Weighted Anderson clusters for the spin-(½, 1) Heisenberg asymmetric sawtooth chain

Each cell n ∈ ℤ has spins aₙ and bₙ of lengths ½ and 1 (ħ = 1), and

H = Σₙ [−aₙ·bₙ + 0.5 bₙ·aₙ₊₁ + aₙ·aₙ₊₁].

Bound the ground-state energy per cell, e, by sharing each coupling among its copies in a finite cluster, equally and then optimally.

Gaps and percentage ranges come from the printed, rounded bounds, and the ranges are rounded outwards (lower ends down, upper ends up).

If the translates of K add up to H, then e is at least K's lowest level. All bounds are verified and rounded outwards. On the consecutive sites a₁, b₁, a₂, equal shares give

K = −a₁·b₁ + (1/2) b₁·a₂ + a₁·a₂.

For total spin 1, with a₁ + b₁ of length ½ or 3/2, the matrix is [[13/12, −√2/6], [−√2/6, −4/3]]. The sectors of K begin at 0.75 for total spin 0 (1 multiplet), −(1 + √97)/8 ≈ −1.3561 for 1 (2) and 0 for 2 (1). So e ≥ −1.357.

On the consecutive sites a₁, b₁, a₂, b₂, a₃ (written a₁…a₃), equal shares give

K = −(1/2) (a₁·b₁ + a₂·b₂) + (1/4) (b₁·a₂ + b₂·a₃) + (1/2) (a₁·a₂ + a₂·a₃).

The sectors of K begin at −1.278 for total spin ½ (6 multiplets), −1.153 for 3/2 (7), −0.839 for 5/2 (4) and 0 for 7/2 (1). So e ≥ −1.278.

The lowest multiplet has ⟨b₁·a₂⟩ = −0.68 and ⟨b₂·a₃⟩ = −0.86; ⟨a₁·a₂⟩ = −0.421 and ⟨a₂·a₃⟩ = −0.373. To first order, moving part of a positive coupling to a copy with a higher mean raises the level. Optimizing and rounding gives

K = −0.5 a₁·b₁ − 0.5 a₂·b₂ + 0.5 b₁·a₂ + 0.5 a₁·a₂ + 0.5 a₂·a₃.

The sectors of K begin at −1.25 for total spin ½, −1.151 for 3/2, −0.957 for 5/2 and 0 for 7/2. So e ≥ −1.25.

Matrix-product states of bond dimension χ give e ≤ −1.127 (χ = 2), −1.161 (χ = 4), −1.167 (χ = 8) and −1.170 (χ = 16 to 48). For 10 of the 16 clusters tried, picked by their results, the table has the lower bound with equal shares, that level's total spin, and the bound with optimized shares. A gap is the distance to −1.170 as a fraction of |e| ≈ 1.170.

cluster | spins | states | equal shares | total spin | gap | optimized | gap | time
a₁b₁a₂ | 3 | 12 | −1.357 | 1 | 16% | −1.357 | 16% | 0.01 s
a₁…b₂ | 4 | 36 | −1.357 | 0 | 16% | −1.357 | 16% | 0.01 s
a₁…a₃ | 5 | 72 | −1.278 | ½ | 9.2% | −1.25 | 6.8% | 0.02 s
a₁…b₃ | 6 | 216 | −1.233 | 3/2 | 5.4% | −1.207 | 3.2% | 0.04 s
a₁…a₄ | 7 | 432 | −1.235 | 1 | 5.6% | −1.201 | 2.6% | 0.09 s
b₁…a₅ | 8 | 1296 | −1.235 | 0 | 5.6% | −1.201 | 2.6% | 0.1 s
a₁…a₅ | 9 | 2592 | −1.225 | ½ | 4.7% | −1.193 | 2.0% | 0.2 s
a₁…b₅ | 10 | 7776 | −1.203 | 3/2 | 2.8% | −1.185 | 1.3% | 1 s
b₁…a₆ | 10 | 7776 | −1.216 | ½ | 3.9% | −1.191 | 1.8% | 2 s
a₁…a₆ | 11 | 15552 | −1.211 | 1 | 3.5% | −1.183 | 1.1% | 4 s

So −1.183 ≤ e ≤ −1.170. The lower bound comes from the row a₁…a₆, by a separate certificate that is not printed. Optimized, a₁…a₄ already beats the −1.203 of ten spins with equal shares. The cluster b₁…a₆, which cuts a₁·b₁, a₁·a₂ on the left and a₆·b₆, a₆·a₇ on the right, leaves an optimized gap of 0.021, which is 1.4 times the 0.015 of a₁…b₅, which cuts b₀·a₁, a₀·a₁ on the left and b₅·a₆, a₅·a₆ on the right. On a₁…a₅ optimizing gains 0.032. With the rest kept equal, reweighting aₙ·bₙ alone recovers 6% of the unrounded gain; bₙ·aₙ₊₁ alone, 38%; aₙ·aₙ₊₁ alone, 20% (separate gains need not add up).

On a₁…a₆, the rounded shares below, listed from left to right, prove e ≥ −1.184. This cluster's −1.183 in the table above uses the shares before rounding. At the optimum, some state of the lowest level gives all copies of a term one mean. The means are uncertified.

term | copies' means at equal shares | new shares | common mean at the optimum | trial state
aₙ·bₙ | 0.49, 0.48, 0.48, 0.48, 0.49 | 0.03, −0.09, −0.33, −0.39, −0.22 | 0.482 | 0.480
bₙ·aₙ₊₁ | −0.69, −0.71, −0.71, −0.71, −0.85 | 0.1, 0.18, 0.16, 0.07, −0.01 | −0.717 | −0.713
aₙ·aₙ₊₁ | −0.43, −0.32, −0.33, −0.33, −0.39 | 0.1, 0.28, 0.34, 0.22, 0.06 | −0.342 | −0.334

The classical energy is −1, so fluctuations deepen it by 17.0 to 18.3%. Linear spin-wave theory gives −1.1573, above [−1.183, −1.170].

With coupling J on aₙ·aₙ₊₁, the cluster a₁…a₃ has these rounded best shares. The upper bounds use χ ≤ 16.

J | equal-share bound | shares of aₙ·bₙ | bₙ·aₙ₊₁ | aₙ·aₙ₊₁ | e ≥ | e ≤
0.25 | −1.004 | −0.3, −0.7 | 0.4, 0.1 | 0.125, 0.125 | −0.990 | −0.939
0.5 | −1.090 | −0.2, −0.8 | 0.4, 0.1 | 0.25, 0.25 | −1.072 | −1.011
1.5 | −1.484 | 0, −1 | 0.5, 0 | 0.75, 0.75 | −1.447 | −1.343
2 | −1.702 | 0.1, −1.1 | 0.6, −0.1 | 1, 1 | −1.648 | −1.526